Counting the levels of a sum of two powers

In the continuum in three dimensions, H = −∇² + V(r) (ħ = 1, mass ½), with V(r) = r² − 1/√r. For E = 13, 10 and 6, limit the number N(ℓ) of levels below E with angular momentum ℓ, and the total Σ(2ℓ + 1)N(ℓ).

Limits and their constants are rounded outwards to the digits shown (lower ones down, upper ones up), before being turned into whole counts. The tables' limits and the percentages come from the printed numbers.

In t = ln r, N(ℓ) counts the levels of −d²/dt² − q below −λ², where λ = ℓ + ½ and q = r²(E − V). At E = 13, q = r^(3/2) + 13r² − r⁴, which peaks at r ≈ 2.6 and vanishes at 3.68. As q ≤ 46.38 ≤ 7.5², only ℓ ≤ 6 can count (Hardy). Each nodal interval needs its own share of ∫q₊^p dt, where q₊ = max(q, 0) (Bargmann for p = 1, otherwise Glaser–Martin–Grosse–Thirring):
∫q₊ dt ≈ 46.883, times 1/2, gives N ≤ 23.45/λ
∫q₊² dt ≈ 1446.404, times 3/16, gives N ≤ 271.3/λ³
∫q₊⁴ dt ≈ 2131200, times 945/8192, gives N ≤ 245900/λ⁷
∫√q₊ dt ≈ 10.879, times 2/π, gives N ≤ 6.93, as V is monotonic (Calogero–Cohn)
Solvable wells in t, with y ∝ r^b, give both limits. Morse's c + A(2y − y²) has ⌈(√A − √(λ² − c))/|b| − ½⌉ levels. A negative count means none. Interval arithmetic proves:
(a) Aimed at ℓ = 0, y = (r/2.6)² allows q ≥ −0.1 + 46(2y − y²), so N ≥ ⌈2.891 − √(λ² + 0.1)/2⌉.
(b) Aimed at ℓ = 4, y = (r/2.6)² allows q ≤ 1.41 + 45(2y − y²), so N ≤ ⌈2.855 − √(λ² − 1.41)/2⌉ for λ² > 1.41.
(c) Aimed at ℓ = 0, y = (r/2.7)² allows q ≤ 0.11 + 51(2y − y²), so N ≤ ⌈3.071 − √(λ² − 0.11)/2⌉.
The table has the three integral limits that depend on λ, which are to be rounded down, and the lettered ones, which are to be rounded up. Then come the range that all the limits prove, Calogero and Cohn's included, and the true N from a validated node count.
ℓ | p=1 | p=2 | p=4 | (a) | (b) | (c) | proved | N
0 | 46.9 | 2180 | 31500000 | 2.59 | none | 2.89 | 3 | 3
1 | 15.7 | 80.4 | 14400 | 2.12 | 2.40 | 2.34 | 3 | 3
2 | 9.38 | 17.4 | 403 | 1.63 | 1.76 | 1.84 | 2 | 2
3 | 6.70 | 6.33 | 38.3 | 1.13 | 1.21 | 1.33 | 2 | 2
4 | 5.22 | 2.98 | 6.59 | 0.63 | 0.69 | 0.83 | 1 | 1
5 | 4.27 | 1.64 | 1.62 | 0.13 | 0.17 | 0.33 | 1 | 1
6 | 3.61 | 0.99 | 0.51 | −0.37 | −0.34 | −0.17 | 0 | 0
The total is exactly 3 + 9 + 10 + 14 + 9 + 11 = 56. For ℓ ≤ 6, Bargmann alone allows 306, and all the integrals 125. Numerically, as λ rises from ½, N drops at λ ≈ 1.86, 3.84 and 5.82. These have Σλ ≈ 11.52 and Σλ³ ≈ 260.2, which are 49% and 96% of their Lieb–Thirring limits, 23.45 and 271.3.

At E = 10, q = r^(3/2) + 10r² − r⁴, which peaks at r ≈ 2.3 and vanishes at 3.25. As q ≤ 28.41 ≤ 5.5², only ℓ ≤ 4 can count. The integrals are about 28.827, 544.35, 300830 and 8.5624, so N ≤ 14.42/λ, 102.1/λ³, 34710/λ⁷ and 5.46.
(a) Aimed at ℓ = 3, y = (r/2.3)² allows q ≥ −0.67 + 29(2y − y²), so N ≥ ⌈2.192 − √(λ² + 0.67)/2⌉.
(b) Aimed at ℓ = 0, y = (r/2.2)² allows q ≥ −0.04 + 27(2y − y²), so N ≥ ⌈2.098 − √(λ² + 0.04)/2⌉.
(c) Aimed at ℓ = 3, y = (r/2.3)² allows q ≤ 1.45 + 27(2y − y²), so N ≤ ⌈2.099 − √(λ² − 1.45)/2⌉ for λ² > 1.45.
(d) Aimed at ℓ = 0, y = (r/2.4)² allows q ≤ 0.08 + 32(2y − y²), so N ≤ ⌈2.329 − √(λ² − 0.08)/2⌉.
ℓ | p=1 | p=2 | p=4 | (a) | (b) | (c) | (d) | proved | N
0 | 28.9 | 817 | 4450000 | 1.71 | 1.82 | none | 2.13 | 2–3 | 2
1 | 9.62 | 30.3 | 2040 | 1.33 | 1.34 | 1.66 | 1.60 | 2 | 2
2 | 5.77 | 6.54 | 56.9 | 0.87 | 0.84 | 1.01 | 1.09 | 1–2 | 1
3 | 4.12 | 2.39 | 5.40 | 0.39 | 0.34 | 0.46 | 0.59 | 1 | 1
4 | 3.21 | 1.13 | 0.93 | −0.10 | −0.16 | −0.06 | 0.09 | 0 | 0
The total, 20, is bracketed by 2 + 6 + 5 + 7 = 20 and 3 + 6 + 10 + 7 = 26.

At E = 6, q = r^(3/2) + 6r² − r⁴, which peaks at r ≈ 1.8 and vanishes at 2.57. As q ≤ 11.36 ≤ 3.5², only ℓ ≤ 2 can count. The integrals are about 11.655, 87.838, 7755.3 and 5.4986, so N ≤ 5.828/λ, 16.47/λ³, 894.7/λ⁷ and 3.51.
(a) Aimed at ℓ = 0, y = (r/1.8)² allows q ≥ 11(2y − y²), so N ≥ ⌈1.158 − λ/2⌉.
(b) Aimed at ℓ = 2, y = (r/1.8)² allows q ≤ 1.39 + 10(2y − y²), so N ≤ ⌈1.082 − √(λ² − 1.39)/2⌉ for λ² > 1.39.
(c) Aimed at ℓ = 0, y = (r/1.9)² allows q ≤ 0.07 + 13(2y − y²), so N ≤ ⌈1.303 − √(λ² − 0.07)/2⌉.
ℓ | p=1 | p=2 | p=4 | (a) | (b) | (c) | proved | N
0 | 11.7 | 132 | 115000 | 0.90 | none | 1.10 | 1–2 | 1
1 | 3.89 | 4.88 | 52.4 | 0.40 | 0.62 | 0.57 | 1 | 1
2 | 2.34 | 1.06 | 1.47 | −0.10 | −0.02 | 0.07 | 0 | 0
The total, 4, is bracketed by 1 + 3 = 4 and 2 + 3 = 5.